Josephson array at offset charge 1/4 on the pyrochlore lattice: moment bootstrap

On the infinite pyrochlore lattice (corner-sharing tetrahedra), each site has a phase θ and an integer charge n = −i∂/∂θ. A site has 6 neighbours. With ν = n − 1/4 and θ_ij = θ_i − θ_j,
H = ½ Σ ν_i² − 0.1 Σ_⟨ij⟩ cos θ_ij.
Bound the ground-state energy per site, e.

Bounds and proved ranges are rounded outwards (lower ends down, upper ends up). Gaps come from the rounded bounds.

A first lower bound is an uncertainty relation. Let C + iS = 0.1 Σ_j exp i(θ − θ_j) around a site, so that C² + S² ≤ 0.36. For A = ν − i(2/3)S, A†A ≥ 0 reads ν² ≥ (2/3)C − (4/9)S². A site's energy is at least ½ν² − ½C ≥ (2/9)C² − (1/6)C − 0.08, so e ≥ −0.11125. Using instead ν² ≥ 1/16 and C ≤ 0.6 gives −0.26875.

Trial states give the upper bounds 0.0109 from a mean-field product with ⟨n⟩ = 0.16 and |⟨exp iθ⟩| = 0.55; 0.0071 from a product of clusters of 4 sites.

The bootstrap works with the moments of a large periodic lattice's ground state, which stays a ground state when averaged over the space group, complex conjugation and the global phase. Let 1 be a neighbour of site 0, with a prime for another such neighbour, and average over the choices. Products are Weyl-ordered. Then
e = ½⟨ν²⟩ − 0.3⟨cos(θ₀ − θ₁)⟩.
Minimizing this under constraints that the ground state obeys gives a lower bound. For any operators O, the matrix ⟨O†O′⟩ is positive (positivity), and ⟨[H, O]⟩ = 0 (stationarity). As no O can lower the energy, the matrix G(O, O′) = ½⟨O†[H, O′] + O′†[H, O]⟩ is positive too (stability). For example,
⟨[H, ν₀ exp i(θ₀ − θ₁)]⟩ = −0.05 − ¼⟨cos(θ₁ − θ₁′)⟩ − ⟨ν₀ν₁ cos(θ₀ − θ₁)⟩ + ⟨ν₀² cos(θ₀ − θ₁)⟩ + 0.05⟨cos(2θ₀ − 2θ₁)⟩ + ¼⟨cos(2θ₀ − θ₁ − θ₁′)⟩ = 0
G(exp(iθ), exp(iθ)) = 1/2 + ⟨ν⟩
G(exp(−iθ), exp(−iθ)) = 1/2 − ⟨ν⟩
G(exp i(θ₀ − θ₁), exp i(θ₀ − θ₁)) = 1

The first rung is positivity for the operators 1, ν₀, and ν_j and exp ±iθ_0j for the 6 neighbours j of site 0. Later rungs add stationarity and stability, which grow with the moments in use, and these groups of operators (not counting any that the first rung has):
phases (25 operators): exp iθ within two steps
far (66 operators): ν and exp iθ_ij on bonds with an end within one step
two-step (66 operators): exp iθ_ik for two-step paths ijk that contain site 0
doubles (12 operators): exp 2iθ_ij on bonds at site 0
kicks (76 operators): exp iθ_i times 1, ν_i, ν_j or exp iθ_ij, and adjoints, on the same bonds
currents (24 operators): ν_i exp ±iθ_ij there
integers: ⟨O†N(N − 1)O′⟩ is positive for phase factors O, as N = n₀ or n₀ + n_j is a whole number
Each dual certificate is checked in interval arithmetic. Its residual is controlled by a priori bounds from ⟨ν²⟩ ≤ 0.67, which holds because e is at most the energy of n = 0.

Each row keeps the earlier constraints. Where there was a choice, the first column shows the gap that each candidate would leave, and the best was taken. Gaps to 0.0071 are relative to the best trial state's gain over the state n = 0, which is 1/32 − 0.0071 ≈ 0.0242.
gap if added | added | moments | largest matrix | e ≥ | gap | seconds (other candidates excluded)
– | first rung | 16 | 20 | −0.0684 | 312% | 0.01
phases 312%, far 293%, two-step 268%, doubles 260%, kicks 190%, currents 193%, integers 278%, stationarity 312%, stability 312% | kicks | 56 | 38 | −0.0390 | 190% | 0.05
phases 190%, far 190%, two-step 188%, doubles 190%, currents 190%, integers 117%, stationarity 184%, stability 190% | integers | 105 | 38 | −0.0213 | 117% | 0.09
phases 117%, far 114%, two-step 114%, doubles 117%, currents 112%, stationarity 112%, stability 117% | currents | 108 | 44 | −0.0199 | 112% | 0.1
phases 112%, far 96%, two-step 84%, doubles 107%, stationarity 105%, stability 112% | two-step | 542 | 110 | −0.0133 | 84% | 0.5
phases 84%, far 82%, doubles 83%, stationarity 80%, stability 84% | stationarity | 542 | 110 | −0.0123 | 80% | 0.7
phases 80%, far 77%, doubles 79%, stability 80% | far | 703 | 164 | −0.0116 | 77% | 2
phases 77%, doubles 75%, stability 77% | doubles | 759 | 176 | −0.0110 | 75% | 2
phases 75%, stability 75% | phases | 759 | 176 | −0.0110 | 75% | 2
– | stability | 837 | 176 | −0.0110 | 75% | 2
The last rung has 41 stationarity equations. Its gap is 153% without integers, 99% without currents, 87% without two-step, 80% without stationarity, 79% without far, 77% without doubles and still 75% without any one of stability, phases or kicks.

Some optimal moments of the first and last rungs follow. They are uncertified, and quantities at an optimum use their unrounded values. Extremizing a moment on the last rung, with the energy held below the best trial state's, proves a range for it. A dash marks a first-rung moment that isn't in e.
moment | first rung | last rung | proved range
⟨ν⟩ | – | −0.11 | −0.25 to 0.11
⟨ν²⟩ | 0.12 | 0.21 | 0.10 to 0.30
⟨cos(θ₀ − θ₁)⟩ | 0.42 | 0.38 | 0.15 to 0.48
⟨ν₀ν₁⟩ | – | −0.01 | −0.06 to 0.06
⟨cos(2θ₀ − 2θ₁)⟩ | – | 0.01 | −0.05 to 0.07
The bounds leave open whether the mean charge ⟨n⟩ = ⟨ν⟩ + 1/4 is exactly 0. In all, −0.0110 ≤ e ≤ 0.0071. Fitted to the last rung's moments, the operator A ≈ ν₀ + 0.11 − 0.16i Σ_j sin θ_0j + 0.041i Σ_j sin 2θ_0j has ⟨A†A⟩ = 0.018 before rounding, against 0.21 for its first term alone, so its square is a nearly tight constraint.

With kicks, integers, currents, two-step and stationarity added, at other Josephson couplings:
factor | e ≥ | trial state's e | ⟨ν⟩
1/4 | 0.03020 | 0.03032 | −0.2505 to −0.2489
1/2 | 0.0261 | 0.0276 | −0.255 to −0.211
2 | −0.159 | −0.127 | −0.28 to 0.24
4 | −0.538 | −0.501 | −0.28 to 0.27